Solvable potentials from below for a quartic single well

(a) A particle on the line has H = −d²/dx² + V with V = x⁴/4 − x³/4 − x/4 (ħ²/2m = 1). E₀ < E₁ < … are its levels. Bound the first levels from below, each by its own solvable potential, and enclose the spacing E₁ − E₀.
(b) As in (a), with V = x⁴/4 − x³/2 − x/4.

Bounds are rounded outwards (lower ones down, upper ones up). Percentages and bounds on E₁ − E₀ come from the rounded numbers as printed.

(a) By the min–max principle, V ≥ V₀ + C everywhere puts each level at least C above the matching level of V₀. The best V₀ can differ for each n.

Level n = 0. The harmonic potential V₀ = 9x²/25 − 54x/125 has levels eₙ = (3/5)(2n + 1) − 81/625. Since
  V − V₀ + 11/50 = x⁴/4 − x³/4 − 9x²/25 + 91x/500 + 11/50 = (1/4)(x² − x/2 − 9/10)² + (11/400)(x − 43/55)² + 19/27500 ≥ 0
min–max gives E₀ ≥ 294/625 − 11/50 = 313/1250.

Level n = 1. The harmonic potential V₀ = 25x²/36 − 25x/42 has levels eₙ = (5/6)(2n + 1) − 25/196. Since
  V − V₀ + 13/20 = x⁴/4 − x³/4 − 25x²/36 + 29x/84 + 13/20 = (1/4)(x² − x/2 − 19/12)² + (5/144)(x − 51/70)² + 341/70560 ≥ 0
min–max gives E₁ ≥ 465/196 − 13/20 = 422/245.

Level n = 2. The harmonic potential V₀ = x² − 4x/5 has levels eₙ = (2n + 1) − 4/25. Since
  V − V₀ + 5/4 = x⁴/4 − x³/4 − x² + 11x/20 + 5/4 = (1/4)(x² − x/2 − 11/5)² + 3x²/80 + 1/25 ≥ 0
min–max gives E₂ ≥ 121/25 − 5/4 = 359/100.

Upper bounds. The eigenvalues of H on any two-dimensional subspace, its Ritz values, lie above E₀ and E₁ in turn. Take φ = e^(−(x − 1/3)²/2) and the orthogonal χ = (x − 1/3)φ. Matrix elements are taken as (g, Hh) = ∫(g′h′ + Vgh). Averaging over the normalized φ², x is Gaussian with mean 1/3 and variance 1/2, so ⟨x⟩ = 1/3, ⟨x²⟩ = 11/18, ⟨x³⟩ = 29/54, ⟨x⁴⟩ = 355/324, ⟨x⁵⟩ = 1399/972 and ⟨x⁶⟩ = 18773/5832. Then
  (φ, Hφ) = ⟨x⁴/4 − x³/4 + x² − 11x/12 + 1/9⟩ = 355/1296 − 29/216 + 11/18 − 11/36 + 1/9 = 721/1296
  (φ, Hχ) = ⟨x⁵/4 − x⁴/3 + 13x³/12 − 5x²/4 − 7x/12 + 8/27⟩ = 1399/3888 − 355/972 + 377/648 − 55/72 − 7/36 + 8/27 = −37/432
  (χ, Hχ) = ⟨x⁶/4 − 5x⁵/12 + 43x⁴/36 − 29x³/18 − 7x²/6 + 125x/108 + 64/81⟩ = 18773/23328 − 6995/11664 + 15265/11664 − 841/972 − 77/108 + 125/324 + 64/81 = 2881/2592
  ‖χ‖² = ⟨x² − 2x/3 + 1/9⟩ = 11/18 − 2/9 + 1/9 = 1/2
The Ritz values solve (E − 721/1296)(E − 2881/1296) = 1369/93312, so E₀ ≤ 1801/1296 − √((5/6)² + 1369/93312) < 0.55 and E₁ ≤ 1801/1296 + √((5/6)² + 1369/93312) < 2.24.

So 0.25 ≤ E₀ ≤ 0.55 and 1.72 ≤ E₁ ≤ 2.24, which gives 1.17 ≤ E₁ − E₀ ≤ 1.99. Numerically (not certified) the levels are 0.519, 2.190 and 4.441, so the lower bounds 0.25, 1.72 and 3.59 miss by 16%, 28% and 51% of the first spacing.

(b) Level n = 0. The harmonic potential V₀ = x²/4 − 3x/4 has levels eₙ = (1/2)(2n + 1) − 9/16. Since
  V − V₀ + 1/4 = x⁴/4 − x³/2 − x²/4 + x/2 + 1/4 = (1/4)(x² − x − 1)² ≥ 0
min–max gives E₀ ≥ −1/16 − 1/4 = −5/16.

Level n = 1. The harmonic potential V₀ = 49x²/100 − 49x/50 has levels eₙ = (7/10)(2n + 1) − 49/100. Since
  V − V₀ + 3/5 = x⁴/4 − x³/2 − 49x²/100 + 73x/100 + 3/5 = (1/4)(x² − x − 3/2)² + (1/100)(x − 1)² + 11/400 ≥ 0
min–max gives E₁ ≥ 161/100 − 3/5 = 101/100.

Level n = 2. The harmonic potential V₀ = x² − 3x/2 has levels eₙ = (2n + 1) − 9/16. Since
  V − V₀ + 25/16 = x⁴/4 − x³/2 − x² + 5x/4 + 25/16 = (1/4)(x² − x − 5/2)² ≥ 0
min–max gives E₂ ≥ 71/16 − 25/16 = 23/8.

Upper bounds. Take φ = e^(−(x − 2/3)²/2) and the orthogonal χ = (x − 2/3)φ. Averaging over the normalized φ², x is Gaussian with mean 2/3 and variance 1/2, so ⟨x⟩ = 2/3, ⟨x²⟩ = 17/18, ⟨x³⟩ = 35/27, ⟨x⁴⟩ = 739/324, ⟨x⁵⟩ = 1999/486 and ⟨x⁶⟩ = 49247/5832. Then
  (φ, Hφ) = ⟨x⁴/4 − x³/2 + x² − 19x/12 + 4/9⟩ = 739/1296 − 35/54 + 17/18 − 19/18 + 4/9 = 331/1296
  (φ, Hχ) = ⟨x⁵/4 − 2x⁴/3 + 4x³/3 − 9x²/4 + x/2 + 10/27⟩ = 1999/1944 − 739/486 + 140/81 − 17/8 + 1/3 + 10/27 = −5/27
  (χ, Hχ) = ⟨x⁶/4 − 5x⁵/6 + 16x⁴/9 − 113x³/36 + x² + 37x/27 + 25/81⟩ = 49247/23328 − 9995/2916 + 2956/729 − 3955/972 + 17/18 + 74/81 + 25/81 = 2167/2592
  ‖χ‖² = ⟨x² − 4x/3 + 4/9⟩ = 17/18 − 8/9 + 4/9 = 1/2
The Ritz values solve (E − 331/1296)(E − 2167/1296) = 50/729, so E₀ ≤ 1249/1296 − √((17/24)² + 50/729) < 0.21 and E₁ ≤ 1249/1296 + √((17/24)² + 50/729) < 1.72.

So −0.32 ≤ E₀ ≤ 0.21 and 1.01 ≤ E₁ ≤ 1.72, which gives 0.80 ≤ E₁ − E₀ ≤ 2.04. Numerically (not certified) the levels are 0.136, 1.661 and 3.746, so the lower bounds −0.32, 1.01 and 2.87 miss by 30%, 43% and 57% of the first spacing.